Casimir bounds for spins 2 on an edge-capped tetrahedron

All 5 sites have spin s = 2. H = Σ J Sᵢ·Sⱼ over 8 bonds:
J = 1 on 1–2, 1–3, 1–4, 1–5, 2–3, 2–4, 2–5, 3–4
Bound E₀, the lowest of its 3125 energies, by splitting H into solvable pieces.

Bounds are rounded outwards (lower ones down, upper ones up). Gaps come from the printed bounds.

If H is a sum of pieces, E₀ is at least the sum of their lowest eigenvalues. S(A) sums the spins on the sites A, so S(A)² = Σ s(s+1) + 2Σ Sᵢ·Sⱼ. Two such spins of sizes a and b, coupled to c (written a ⊗ b → c), have S(A)·S(B) = [c(c+1) − a(a+1) − b(b+1)]/2. Images are under the 4 symmetries generated by (3 4) and (1 2).

Minimizing each bond, E₀ ≥ −8×2×(2 + 1) = −48. That would need S₁·S(2,3,4,5) = −4×6 = −24, below its minimum −18.

A star is a site with some of its neighbours. A linear program shares the couplings among stars:
  0.5 S₁·S(2,3,4,5) ≥ −0.5×2×(8 + 1) = −9; likewise S₂·S(1,3,4,5)
  0.5 S₃·S(1,2,4) ≥ −0.5×2×(6 + 1) = −7; likewise S₄·S(1,2,3)
  0.5 S₅·S(1,2) ≥ −0.5×2×(4 + 1) = −5
Pairs in several pieces get their full J: 2×0.5 = 1 on 1–2, 1–3, 1–5, 3–4 (and pairs equivalent by symmetry). So E₀ ≥ −2×9 − 2×7 − 5 = −37. No weights do better: ⟨Sᵢ·Sⱼ⟩ = −5 on 1–2, 1–5, 2–5; −4 on 1–3, 1–4, 2–3, 2–4; −6 on 3–4 obeys all such inequalities at this energy. But it makes S(1,2,3,4)² = 24 + 2×(−5 − 4×4 − 6) = −30, below its minimum 0.

Adding triangles and tetrahedra:
  0.5 S(1,2,3,4)² ≥ 0
  S₅·S(1,2) ≥ −2×(4 + 1) = −10
Subtract the squares' s(s+1) terms, 2×6 = 12. So E₀ ≥ −10 − 12 = −22. Bicliques such as S(1,2)·S(3,4,5) gain nothing.

S(A)², S(B)² and S(A)·S(B) commute, so mixed pieces are solvable too, bonded or not:
  S(1,2)·S(3,4,5) + (1/2) S(1,2)² + (1/3) S(3,4,5)² is least at 4 ⊗ 6 → 2: (−28) + (1/2)×20 + (1/3)×42 = −4
  −(2/3) S₅·S(3,4) + (1/6) S(3,4)² is least at 2 ⊗ 4 → 6: −(2/3)×8 + (1/6)×20 = −2
Pairs in several pieces get their full J: 2/3 + 1/3 = 1 on 3–4; 2/3 − 2/3 = 0 on 3–5. Subtract the squares' s(s+1) terms, (7/3)×6 = 14. So E₀ ≥ −4 − 2 − 14 = −20.

Any state's mean energy bounds E₀ from above. A collinear state with 3, 4, 5 down frustrates 1–2, 3–4 and gives −6×4 + 2×4 = −16. In a coupled state Sᵢ acts as gᵢS(A) (projection theorem), with g = 1 at first. Joining A to B adds the energy K times the product S(A)·S(B), where K = Σ J gᵢgⱼ over the bonds between them:
  Align S(1,2) to 4: g = 1/2, inner bonds 1×4 = 4.
  Align S(3,4,5) to 6: g = 1/3, inner bonds 1×4 = 4.
  S(1,2) with S(3,4,5), 4 ⊗ 6 → 2: product (6 − 20 − 42)/2 = −28, K = 6×1×(1/3)×(1/2) = 1, energy −28.
So E₀ ≤ 2×4 − 28 = −20, with S = 2.

method | certified E₀ | relative gap to −20.000
8 bonds | ≥ −48.000 | 140%
+ 31 stars | ≥ −37.000 | 85%
+ 6 triangles and tetrahedra | ≥ −22.000 | 10%
+ 6 bicliques | ≥ −22.000 | 10%
2 pieces as above | ≥ −20.000 | 0
SDP, ⟨O†O⟩ ≥ 0 for O linear in the spins (5 moments, <0.1 s) | ≥ −24.001 | 20%
SDP, O quadratic (27 moments, <0.1 s) | ≥ −20.126 | 0.63%
collinear | ≤ −16.000 | 20%
coupled | ≤ −20.000 | 0

The bounds meet: E₀ = −20 exactly, and the coupled state minimizes every piece of the last split at once.